Casimir inequalities for a spin-(3/2, ½, ½, ½) Heisenberg strip with four sites and one heptagon per cell

Each cell n ∈ ℤ has spins aₙ, bₙ, cₙ and dₙ of lengths 3/2, ½, ½ and ½ (ħ = 1), and

H = Σₙ [2 (aₙ·dₙ + bₙ·aₙ₊₁ + aₙ·aₙ₊₁) − cₙ·bₙ₊₁ − dₙ·cₙ₊₁].

Bound the ground-state energy per cell, e, in exact rationals by adding angular momenta.

Bounds and percentage ranges are rounded outwards (lower ends down, upper ends up). The gap and percentages come from the printed bounds.

Averaged over n, let x = ⟨aₙ·dₙ + bₙ·aₙ₊₁⟩/2, y = ⟨aₙ·aₙ₊₁⟩ and z = ⟨cₙ·bₙ₊₁ + dₙ·cₙ₊₁⟩/2, so that e = 4x + 2y − 2z. A block here is two groups of spins, with one coupling inside each and one between them. The pairs in a group of total length A add up to [A(A + 1) − Σs(s + 1)]/2, and groups of lengths A ≥ B have a scalar product in [−B(A + 1), AB]. A block's lowest level, averaged over its images under the lattice's symmetries, is a linear inequality on the means, and a linear program combines these.

Single bonds give x ≥ −5/4, y ≥ −15/4 and z ≤ 1/4, so e ≥ −5 − 15/2 − 1/2 = −13.

Blocks of three spins:
- a₂·(a₁ + a₃) ≥ −3/2×(3 + 1), so y ≥ −3 (the last optimum had −15/4).
Then e = 4x + 2y − 2z ≥ −5 − 6 − 1/2 = −23/2 = −11.5. An optimal point is x = −5/4, y = −3, z = 1/4.

Blocks of four spins:
- a₂·(a₁ + b₁ + a₃) ≥ −3/2×(7/2 + 1), so x + 2y ≥ −27/4 (was −29/4).
Then e = 3x + (x + 2y) − 2z ≥ −15/4 − 27/4 − 1/2 = −11. An optimal point is x = −5/4, y = −11/4, z = 1/4.

Blocks of five spins:
- a₂·(a₁ + b₁ + d₂ + a₃) ≥ −3/2×(4 + 1), so x + y ≥ −15/4 (was −4).
Then e = 2x + 2(x + y) − 2z ≥ −5/2 − 15/2 − 1/2 = −21/2 = −10.5. An optimal point is x = −5/4, y = −5/2, z = 1/4. Such blocks of six gain nothing in x, y and z alone.

All two-group blocks of up to six among nine consecutive spins (ordered a₁, b₁, c₁, d₁, a₂, …), with 20 unknowns, give e ≥ −10.1885 from 16 inequalities, a separate certificate that is not printed.

From above, take products of blocks in which two groups at full length are coupled to their least total spin. The projection theorem gives the moments, and a bond between blocks has their product. Periods of 1 and 2 cells were searched.
- Single spins, repeated every two cells: point a₁, b₁, c₂, d₂ up and c₁, d₁, a₂, b₂ down. Then x = −3/4, y = −9/4 and z = (2×1/4 − 2×1/4)/4 = 0, so e ≤ −15/2 = −7.5.
- Pairs: nothing lower was found.
- Up to five spins: nothing lower was found.

Numerically, locally translation-invariant density matrices on 9 spins certify e ≥ −9.642 (2 s for the best cluster tried), and a matrix-product state of bond dimension 32 certifies e ≤ −9.192 (5 s). The gap between the rational bounds −10.1885 (from all two-group blocks) and −15/2 is 2.69, about 29% of |e| ≈ 9.192. By the numerical bounds, the rational lower bound's own error is 20 to 38% of that gap.

The matrix-product state has x = −1.025, y = −2.466 and z = 0.080 (uncertified). Its excess over −21/2, which includes its own error, is the sum of each inequality's slack times its multiplier:

inequality | slack | multiplier | product
x ≥ −5/4 | 0.225 | 2 | 0.450
x + y ≥ −15/4 | 0.259 | 2 | 0.518
z ≤ 1/4 | 0.170 | 2 | 0.340

These products, from the rounded means, add up to 1.308.